# Selected configuration interaction with a rigorous bound on everything left out: 5 electrons in 4 orbitals of CH₂=CHCH₂···H···Cl with H1 1.21 Å from C2 and 1.67 Å from Cl

The reacting complex CH₂=CHCH₂···H···Cl, with H1 1.21 Å from C2 and 1.67 Å from Cl, in a straight line. We keep 5 electrons in 4 localized ROHF/6-31G* orbitals of the doublet, and freeze the other 36. Filled in the mean field: 1 = σ(C2–H1–Cl), 2 = p(Cl). Half filled: 3 = sp(C2) + p(Cl). Empty: 4 = σ*(H1–C2). The exchange integrals (pq|pq) listed below are rounded up, to keep the repulsion positive.

H = Σ h_pq E_pq + ½ Σ (pq|rs) (E_pq E_rs − δ_qr E_ps), where E_pq = a†_p↑ a_q↑ + a†_p↓ a_q↓. It is defined by these rounded integrals, in units of 5 millihartree, with h_pq = h_qp and (pq|rs) = (qp|rs) = (rs|pq). Any others are zero.
h11 = −427, h22 = −392, h33 = −379, h44 = −250, h13 = 29, h14 = −31, h34 = −20
(11|11) = 115, (11|22) = 57, (11|33) = 72, (11|44) = 115, (22|22) = 105, (22|33) = 83, (22|44) = 54, (33|33) = 87, (33|44) = 70, (44|44) = 123
(12|12) = 2, (13|13) = 18, (14|14) = 27, (23|23) = 5, (24|24) = 1, (34|34) = 11
(11|13) = 16, (11|14) = 14, (11|34) = −5, (22|13) = −18, (22|14) = 4, (22|34) = 14, (33|13) = −11, (33|14) = 2, (33|34) = 9, (44|13) = 19, (44|14) = 12, (44|34) = −9
(12|23) = −2, (12|24) = −1, (13|14) = −4, (13|34) = −11, (14|34) = 9, (23|24) = 1

Proved bounds are rounded outwards, and the gaps between them come from the printed numbers. Means, estimates and other approximate numbers below are rounded one at a time, so a list of them can miss its exact total in the last digit, and one that shows as zero may just be small.

Let E be the lowest energy of 5 electrons with total spin 1/2. Diagonalizing H among a few configurations gives an upper bound, and second-order perturbation theory estimates what the others add. The aim is to turn that estimate into a lower bound, without using any matrix element between two of the others. Write n1 = E_11, T12 = E_12 + E_21 and so on.

## A cheap bound that depends only on the occupations

Let δn = n − (2, 2, 1, 0), and let X_pq be δn_p for p = q and T_pq for p < q. Let W = ½ Σ (pq|rs) X_pq X_rs, summed over p ≤ q and r ≤ s. Then H − W is a one-electron operator, which is h plus the mean field's Hartree potential, less its Hartree energy and the self-interaction ½ Σ (pr|rq) E_pq:
H − W = −1331 − 92 δn1 − 41.5 δn2 − 42.5 δn3 + 77 δn4 + 8 T13 + 8.5 T34
Completing the square on each T in W leaves a screened repulsion between the δn alone. Rounded, with its diagonal lowered until an exact Cholesky factorization shows that W − W′ is a sum of squares, it is
W′ = 44 δn1² + 41.5 δn2² + 38.5 δn3² + 45.5 δn4² + 73 δn1 δn2 + 82 δn1 δn3 + 87 δn1 δn4 + 69 δn2 δn3 + 75 δn2 δn4 + 83 δn3 δn4
Squaring a_p ± a_q and its adjoint shows that ±T_pq is at most n_p + n_q, at most 4 − n_p − n_q, and so at most 2. Bound each T in H − W by the first of these if the mean field puts fewer than two electrons in p and q, by the second if it puts more, and otherwise by 2. Then H ≥ M, where
M = −1347.5 − 84 δn1 − 41.5 δn2 − 43 δn3 + 68.5 δn4 + W′

From here on, write the occupations in a row, and measure energies from that of the mean-field determinant 2210, which is −1286. M is −61.5 there, so it is a poor bound by itself. But it is positive for most occupations, and only three of the 16 ways to occupy the orbitals with this spin have M ≤ 0:
2210: −61.5, 2120: −52, 1220: −20

## Completing the square on the coupling

Let P project on some chosen occupations, with all their spin couplings, and Q on the rest. Take an energy L below the M of all the rest, and let D = Q (M − L) Q and C = Q H P. Then
H − L = (D + C)† D⁻¹ (D + C) + Q (H − M) Q + [P (H − L) P − C† D⁻¹ C].
The first two terms are nonnegative, so E ≥ L whenever the small matrix in brackets is. That matrix is second-order perturbation theory, with M in its denominators in place of the true energies. In each round below, the matrix in brackets was checked to be positive in exact arithmetic, and the upper bound, which is the lowest eigenvalue of PHP rounded up, was checked too. We stop if the two bounds differ by less than 1 millihartree plus 12% of the upper bound's size. Start with P as the occupations just listed.

## Round 1

P has three states. The upper bound is 0.00, and the highest L that works is −5.21. The lowest eigenvector x of the matrix in brackets has its main weights of about 1.00 on 2210.
For the main occupations outside P, the table shows the length v of the part of Hx that has them, the mean energy H̄ of that part, and how much it lowers the energy of x in perturbation theory and in the bound. The table has up to ten of them, those for which its last column is largest.

| occupations | v | H̄ | M | v²/(H̄ − L) | v²/(M − L) |
| --- | --- | --- | --- | --- | --- |
| 2201 | 1.18 | 152.0 | 51 | 0.01 | 0.02 |
| 2021 | 0.98 | 210.0 | 92 | 0.00 | 0.01 |
| 2012 | 1.00 | 452.0 | 206.5 | 0.00 | 0.00 |
| 1211 | 13.80 | 174.9 | 93.5 | 1.06 | 1.93 |
| 1202 | 8.81 | 332.0 | 209 | 0.23 | 0.36 |
| 1022 | 0.02 | 398.0 | 248 | 0.00 | 0.00 |
| 0221 | 3.88 | 244.0 | 137 | 0.06 | 0.11 |
| 0212 | 26.84 | 355.0 | 253.5 | 2.00 | 2.78 |

Summed over everything outside P, with unrounded values, the energy of x is lowered by about 3.36 in perturbation theory and by 5.22 in the bound.
In the table, the difference is largest for 1211 and 0212, so move those into P.

## Round 2

P has six states. The upper bound is −3.22, and the highest L that works is −4.10. The lowest eigenvector x of the matrix in brackets has its main weights of about 0.98 on 2210.

| occupations | v | H̄ | M | v²/(H̄ − L) | v²/(M − L) |
| --- | --- | --- | --- | --- | --- |
| 2201 | 4.32 | 152.0 | 51 | 0.12 | 0.34 |
| 2021 | 0.75 | 210.0 | 92 | 0.00 | 0.01 |
| 2012 | 0.83 | 452.0 | 206.5 | 0.00 | 0.00 |
| 1202 | 9.87 | 332.0 | 209 | 0.29 | 0.46 |
| 1022 | 0.03 | 398.0 | 248 | 0.00 | 0.00 |
| 0221 | 3.71 | 244.0 | 137 | 0.06 | 0.10 |

Summed over everything outside P, with unrounded values, the energy of x is lowered by about 0.47 in perturbation theory and by 0.90 in the bound.
In the table, the difference is largest for 2201 and 1202, so move those into P.

## Round 3

P has eight states. The upper bound is −3.61, and the highest L that works is −3.73. The lowest eigenvector x of the matrix in brackets has its main weights of about 0.99 on 2210.

Summed over everything outside P, with unrounded values, the energy of x is lowered by about 0.06 in perturbation theory and by 0.12 in the bound.
The two bounds are now close, so stop here.

## Result

So −1289.73 ≤ E ≤ −1289.61 is proved for this Hamiltonian. The window is 0.12 wide (about 0.60 millihartree), against the 3.61 by which the upper bound lies below the mean-field determinant. Diagonalizing in floating point gives E ≈ −1289.67, which isn't part of the proof.

# The same method for 6 electrons in 5 orbitals of sulfur difluoride with its F1–S–F3 angle at 155°

Sulfur difluoride (F₂S, SMILES FSF, with its heavy atoms numbered from the left), with its F1–S–F3 angle set to 155°. It lies in the yz plane. Bond lengths in Å: F1–S, S–F3 1.63. We keep 6 electrons in 5 delocalized RHF/cc-pVDZ orbitals, named by their main parts, and freeze the other 28. Filled in the mean field: 1 = σ(F1–S) − σ(S–F3), 2 = σ(F1–S) + σ(S–F3), 3 = px(S). Empty: 4 = pz(S), 5 = σ*(F1–S–F3). The exchange integrals (pq|pq) listed below are rounded up, to keep the repulsion positive.

H = Σ h_pq E_pq + ½ Σ (pq|rs) (E_pq E_rs − δ_qr E_ps), where E_pq = a†_p↑ a_q↑ + a†_p↓ a_q↓. It is defined by these rounded integrals, in units of 5 millihartree, with h_pq = h_qp and (pq|rs) = (qp|rs) = (rs|pq). Any others are zero.
h11 = −621, h22 = −597, h33 = −478, h44 = −474, h55 = −431, h15 = 10, h24 = −2
(11|11) = 111, (11|22) = 109, (11|33) = 73, (11|44) = 84, (11|55) = 92, (22|22) = 108, (22|33) = 71, (22|44) = 84, (22|55) = 90, (33|33) = 100, (33|44) = 82, (33|55) = 82, (44|44) = 90, (44|55) = 82, (55|55) = 92
(12|12) = 62, (13|13) = 2, (14|14) = 12, (15|15) = 17, (23|23) = 2, (24|24) = 14, (25|25) = 16, (34|34) = 6, (35|35) = 5, (45|45) = 8
(11|15) = 11, (11|24) = −12, (22|15) = 13, (22|24) = −13, (33|15) = −13, (33|24) = 10, (44|15) = −3, (44|24) = 5, (55|15) = −1, (55|24) = −2
(12|14) = −21, (12|25) = 24, (12|45) = −17, (13|35) = −3, (14|25) = −12, (14|45) = 5, (15|24) = −13, (23|34) = 2, (25|45) = −6

Let E be the lowest energy of 6 electrons with total spin 0.

## A cheap bound that depends only on the occupations

Let δn = n − (2, 2, 2, 0, 0), and let X_pq be δn_p for p = q and T_pq for p < q. Let W = ½ Σ (pq|rs) X_pq X_rs, summed over p ≤ q and r ≤ s. Then H − W is a one-electron operator, which is h plus the mean field's Hartree potential, less its Hartree energy and the self-interaction ½ Σ (pr|rq) E_pq:
H − W = −2263 − 137 δn1 − 122 δn2 − 47.5 δn3 − 39 δn4 + 28 δn5 + 14 T15 − 15.5 T24
Completing the square on each T in W leaves a screened repulsion between the δn alone. Rounded, with its diagonal lowered until an exact Cholesky factorization shows that W − W′ is a sum of squares, it is
W′ = 49.5 δn1² + 47 δn2² + 44 δn3² + 43 δn4² + 44 δn5² + 98 δn1 δn2 + 81 δn1 δn3 + 88 δn1 δn4 + 90 δn1 δn5 + 81 δn2 δn3 + 88 δn2 δn4 + 89 δn2 δn5 + 80 δn3 δn4 + 81 δn3 δn5 + 84 δn4 δn5
Squaring a_p ± a_q and its adjoint shows that ±T_pq is at most n_p + n_q, at most 4 − n_p − n_q, and so at most 2. Bound each T in H − W by the first of these if the mean field puts fewer than two electrons in p and q, by the second if it puts more, and otherwise by 2. Then H ≥ M, where
M = −2322 − 137 δn1 − 122 δn2 − 47.5 δn3 − 39 δn4 + 28 δn5 + W′

From here on, write the occupations in a row, and measure energies from that of the mean-field determinant 22200, which is −2193. M is −129 there, so it is a poor bound by itself. But it is positive for most occupations, and only nine of the 45 ways to occupy the orbitals with this spin have M ≤ 0:
22200: −129, 22110: −113.5, 22101: −46.5, 22020: −84, 22011: −20, 21210: −44, 21120: −29.5, 12210: −26.5, 12120: −12

## Completing the square on the coupling

In each round below, the matrix in brackets was checked to be positive in exact arithmetic, and the upper bound, which is the lowest eigenvalue of PHP rounded up, was checked too. Start with P as the occupations just listed.

## Round 1

P has nine states. The upper bound is −0.71, and the highest L that works is −13.94. The lowest eigenvector x of the matrix in brackets has its main weights of about 0.98 on 22200.

| occupations | v | H̄ | M | v²/(H̄ − L) | v²/(M − L) |
| --- | --- | --- | --- | --- | --- |
| 22002 | 4.38 | 180.0 | 50 | 0.10 | 0.30 |
| 20220 | 16.52 | 264.0 | 45 | 0.98 | 4.63 |
| 20202 | 14.94 | 376.0 | 179 | 0.57 | 1.16 |
| 12201 | 0.98 | 211.0 | 39.5 | 0.00 | 0.02 |
| 12021 | 1.23 | 246.0 | 76.5 | 0.01 | 0.02 |
| 11211 | 27.52 | 396.6 | 129.5 | 1.84 | 5.28 |
| 10221 | 1.53 | 467.0 | 223.5 | 0.00 | 0.01 |
| 02220 | 15.00 | 297.0 | 85 | 0.72 | 2.27 |
| 02202 | 16.85 | 407.0 | 215 | 0.67 | 1.24 |
| 01212 | 1.86 | 530.0 | 310 | 0.01 | 0.01 |

Summed over everything outside P, with unrounded values, the energy of x is lowered by about 4.92 in perturbation theory and by 14.94 in the bound.
In the table, the difference is largest for 20220, 11211 and 02220, so move those into P.

## Round 2

P has 13 states. The upper bound is −3.52, and the highest L that works is −6.94. The lowest eigenvector x of the matrix in brackets has its main weights of about 0.98 on 22200.

| occupations | v | H̄ | M | v²/(H̄ − L) | v²/(M − L) |
| --- | --- | --- | --- | --- | --- |
| 22002 | 4.14 | 180.0 | 50 | 0.09 | 0.30 |
| 21012 | 0.58 | 285.0 | 127 | 0.00 | 0.00 |
| 20202 | 17.04 | 376.0 | 179 | 0.76 | 1.56 |
| 20022 | 1.87 | 392.0 | 208 | 0.01 | 0.02 |
| 12201 | 0.92 | 211.0 | 39.5 | 0.00 | 0.02 |
| 12021 | 1.69 | 246.0 | 76.5 | 0.01 | 0.03 |
| 10221 | 0.60 | 467.0 | 223.5 | 0.00 | 0.00 |
| 02202 | 18.12 | 407.0 | 215 | 0.79 | 1.48 |
| 02022 | 1.90 | 427.0 | 244 | 0.01 | 0.01 |
| 00222 | 3.32 | 655.0 | 409 | 0.02 | 0.03 |

Summed over everything outside P, with unrounded values, the energy of x is lowered by about 1.69 in perturbation theory and by 3.46 in the bound.
In the table, the difference is largest for 22002, 20202 and 02202, so move those into P.

## Round 3

P has 16 states. The upper bound is −4.92, and the highest L that works is −5.25. The lowest eigenvector x of the matrix in brackets has its main weights of about 0.97 on 22200.

Summed over everything outside P, with unrounded values, the energy of x is lowered by about 0.12 in perturbation theory and by 0.35 in the bound.
The two bounds are now close, so stop here.

## Result

So −2198.25 ≤ E ≤ −2197.92 is proved for this Hamiltonian. The window is 0.33 wide (about 1.7 millihartree), against the 4.92 by which the upper bound lies below the mean-field determinant. Diagonalizing in floating point gives E ≈ −2198.03, which isn't part of the proof.

# The same method for 6 electrons in 6 orbitals of dicarbon monoxide

Dicarbon monoxide (C₂O, SMILES [C]=C=O, with its heavy atoms numbered from the left). It lies along z. Bond lengths in Å: C1–C2 1.32; C2–O 1.16. We keep 6 electrons in 6 localized ROHF/def2-SVP orbitals of the triplet, and freeze the other 14. Filled in the mean field: 1 = σ(C1–C2), 2 = πx(C2–O). Half filled: 3 = px(C1) + px(C2) − px(O), 4 = py(C1) + py(C2) − py(O). Empty: 5 = πx*(C1–C2–O), 6 = σ*(C1–C2). The exchange integrals (pq|pq) listed below are rounded up, to keep the repulsion positive.

H = Σ h_pq E_pq + ½ Σ (pq|rs) (E_pq E_rs − δ_qr E_ps), where E_pq = a†_p↑ a_q↑ + a†_p↓ a_q↓. It is defined by these rounded integrals, in millihartree, with h_pq = h_qp and (pq|rs) = (qp|rs) = (rs|pq). Any others are zero.
h11 = −3464, h22 = −2615, h33 = −2410, h44 = −2442, h55 = −2265, h66 = −2013, h16 = 85, h23 = −117, h25 = 143, h35 = 133
(11|11) = 773, (11|22) = 358, (11|33) = 505, (11|44) = 505, (11|55) = 506, (11|66) = 692, (22|22) = 620, (22|33) = 338, (22|44) = 324, (22|55) = 436, (22|66) = 340, (33|33) = 453, (33|44) = 417, (33|55) = 434, (33|66) = 500, (44|44) = 453, (44|55) = 407, (44|66) = 500, (55|55) = 492, (55|66) = 505, (66|66) = 690
(12|12) = 14, (13|13) = 64, (14|14) = 64, (15|15) = 28, (16|16) = 141, (23|23) = 67, (24|24) = 6, (25|25) = 91, (26|26) = 7, (34|34) = 18, (35|35) = 120, (36|36) = 30, (45|45) = 11, (46|46) = 30, (56|56) = 38
(11|16) = −22, (11|23) = 83, (11|25) = −81, (11|35) = 5, (22|16) = −61, (22|23) = −94, (22|25) = 60, (22|35) = −128, (33|16) = 33, (33|23) = 38, (33|25) = −18, (33|35) = 49, (44|16) = 33, (44|23) = 33, (44|25) = −18, (44|35) = 39, (55|16) = −34, (55|23) = 22, (55|25) = −40, (55|35) = −27, (66|16) = 15, (66|23) = 76, (66|25) = −69, (66|35) = 40
(12|13) = 26, (12|15) = −13, (12|26) = −7, (12|36) = −2, (12|56) = 20, (13|15) = −13, (13|26) = −8, (13|36) = 14, (13|56) = 43, (14|46) = 14, (15|26) = 13, (15|36) = 22, (15|56) = −14, (16|25) = 38, (16|35) = 91, (23|25) = −67, (23|35) = 35, (24|34) = 3, (24|45) = 1, (25|35) = 4, (26|36) = 9, (26|56) = −9, (34|45) = 5, (36|56) = 6

Let E be the lowest energy of 6 electrons with total spin 1.

## A cheap bound that depends only on the occupations

Let δn = n − (2, 2, 1, 1, 0, 0), and let X_pq be δn_p for p = q and T_pq for p < q. Let W = ½ Σ (pq|rs) X_pq X_rs, summed over p ≤ q and r ≤ s. Then H − W is a one-electron operator, which is h plus the mean field's Hartree potential, less its Hartree energy and the self-interaction ½ Σ (pr|rq) E_pq:
H − W = −11134 − 734 δn1 − 399.5 δn2 − 230 δn3 − 205 δn4 + 70 δn5 + 583 δn6 − 15 T16 − 61 T23 + 48 T25 − 1.5 T35
Completing the square on each T in W leaves a screened repulsion between the δn alone. Rounded, with its diagonal lowered until an exact Cholesky factorization shows that W − W′ is a sum of squares, it is
W′ = 311.5 δn1² + 211 δn2² + 206.5 δn3² + 212 δn4² + 234 δn5² + 297.5 δn6² + 450 δn1 δn2 + 452 δn1 δn3 + 459 δn1 δn4 + 470 δn1 δn5 + 584 δn1 δn6 + 417 δn2 δn3 + 388 δn2 δn4 + 435 δn2 δn5 + 447 δn2 δn6 + 385 δn3 δn4 + 436 δn3 δn5 + 449 δn3 δn6 + 406 δn4 δn5 + 455 δn4 δn6 + 482 δn5 δn6
Squaring a_p ± a_q and its adjoint shows that ±T_pq is at most n_p + n_q, at most 4 − n_p − n_q, and so at most 2. Bound each T in H − W by the first of these if the mean field puts fewer than two electrons in p and q, by the second if it puts more, and otherwise by 2. Then H ≥ M, where
M = −11322.5 − 734 δn1 − 338.5 δn2 − 170.5 δn3 − 205 δn4 + 68.5 δn5 + 583 δn6 + W′

From here on, write the occupations in a row, and measure energies from that of the mean-field determinant 221100, which is −10671. M is −651.5 there, so it is a poor bound by itself. But it is positive for most occupations, and only twelve of the 121 ways to occupy the orbitals with this spin have M ≤ 0:
221100: −651.5, 221010: −338, 220110: −408, 212100: −483, 212010: −165.5, 211200: −483, 211110: −234.5, 210210: −236.5, 202110: −60, 201210: −61, 122100: −22, 121200: −58

## Completing the square on the coupling

In each round below, the matrix in brackets was checked to be positive in exact arithmetic, and the upper bound, which is the lowest eigenvalue of PHP rounded up, was checked too. Start with P as the occupations just listed.

## Round 1

P has 14 states. The upper bound is −6.3, and the highest L that works is −88.3. The lowest eigenvector x of the matrix in brackets has its main weights of about 0.94 on 221100, 0.02 on 211110 and 0.02 on 202110.

| occupations | v | H̄ | M | v²/(H̄ − L) | v²/(M − L) |
| --- | --- | --- | --- | --- | --- |
| 210120 | 13.9 | 939 | 23 | 0.2 | 1.7 |
| 201120 | 148.6 | 1436 | 202.5 | 14.5 | 75.9 |
| 121101 | 32.5 | 1313 | 690.5 | 0.8 | 1.4 |
| 120111 | 106.4 | 1826 | 949 | 5.9 | 10.9 |
| 112101 | 16.3 | 1624 | 859 | 0.2 | 0.3 |
| 111111 | 65.8 | 2165 | 1122.5 | 1.9 | 3.6 |
| 102111 | 27.0 | 2756 | 1297 | 0.3 | 0.5 |
| 022110 | 15.4 | 1588 | 993 | 0.1 | 0.2 |
| 021120 | 26.0 | 1934 | 1255.5 | 0.3 | 0.5 |
| 021102 | 137.1 | 2809 | 2082.5 | 6.5 | 8.7 |

Summed over everything outside P, with unrounded values, the energy of x is lowered by about 31.1 in perturbation theory and by 104.4 in the bound.
In the table, the difference is largest for 201120, so move that into P.

## Round 2

P has 15 states. The upper bound is −14.5, and the highest L that works is −52.5. The lowest eigenvector x of the matrix in brackets has its main weights of about 0.87 on 221100, 0.10 on 212100 and 0.02 on 211110.

| occupations | v | H̄ | M | v²/(H̄ − L) | v²/(M − L) |
| --- | --- | --- | --- | --- | --- |
| 210120 | 56.3 | 939 | 23 | 3.2 | 42.0 |
| 210102 | 17.9 | 2218 | 1256 | 0.1 | 0.2 |
| 121101 | 27.1 | 1311 | 690.5 | 0.5 | 1.0 |
| 120111 | 110.8 | 1827 | 949 | 6.5 | 12.3 |
| 112101 | 40.2 | 1890 | 859 | 0.8 | 1.8 |
| 111111 | 97.2 | 2211 | 1122.5 | 4.2 | 8.0 |
| 102111 | 17.1 | 2680 | 1297 | 0.1 | 0.2 |
| 021120 | 26.0 | 1934 | 1255.5 | 0.3 | 0.5 |
| 021102 | 131.3 | 2809 | 2082.5 | 6.0 | 8.1 |
| 012102 | 44.4 | 3237 | 2251 | 0.6 | 0.9 |

Summed over everything outside P, with unrounded values, the energy of x is lowered by about 22.8 in perturbation theory and by 75.5 in the bound.
In the table, the difference is largest for 210120, so move that into P.

## Round 3

P has 16 states. The upper bound is −14.6, and the highest L that works is −43.5. The lowest eigenvector x of the matrix in brackets has its main weights of about 0.98 on 221100.

| occupations | v | H̄ | M | v²/(H̄ − L) | v²/(M − L) |
| --- | --- | --- | --- | --- | --- |
| 210102 | 10.5 | 2218 | 1256 | 0.0 | 0.1 |
| 121101 | 28.9 | 1323 | 690.5 | 0.6 | 1.1 |
| 120111 | 115.3 | 1827 | 949 | 7.1 | 13.4 |
| 112101 | 12.5 | 1703 | 859 | 0.1 | 0.2 |
| 111111 | 69.7 | 2165 | 1122.5 | 2.2 | 4.2 |
| 110121 | 11.6 | 2435 | 1395 | 0.1 | 0.1 |
| 102111 | 8.2 | 2704 | 1297 | 0.0 | 0.1 |
| 022110 | 12.6 | 1588 | 993 | 0.1 | 0.2 |
| 021120 | 26.2 | 1934 | 1255.5 | 0.3 | 0.5 |
| 021102 | 139.5 | 2809 | 2082.5 | 6.8 | 9.2 |

Summed over everything outside P, with unrounded values, the energy of x is lowered by about 17.5 in perturbation theory and by 29.1 in the bound.
In the table, the difference is largest for 120111, 111111 and 021102, so move those into P.

## Round 4

P has 29 states. The upper bound is −29.9, and the highest L that works is −32.9. The lowest eigenvector x of the matrix in brackets has its main weights of about 0.97 on 221100.

Summed over everything outside P, with unrounded values, the energy of x is lowered by about 1.7 in perturbation theory and by 2.9 in the bound.
The two bounds are now close, so stop here.

## Result

So −10703.9 ≤ E ≤ −10700.9 is proved for this Hamiltonian. The window is 3.0 millihartree wide, against the 29.9 by which the upper bound lies below the mean-field determinant. Diagonalizing in floating point gives E ≈ −10702.7, which isn't part of the proof.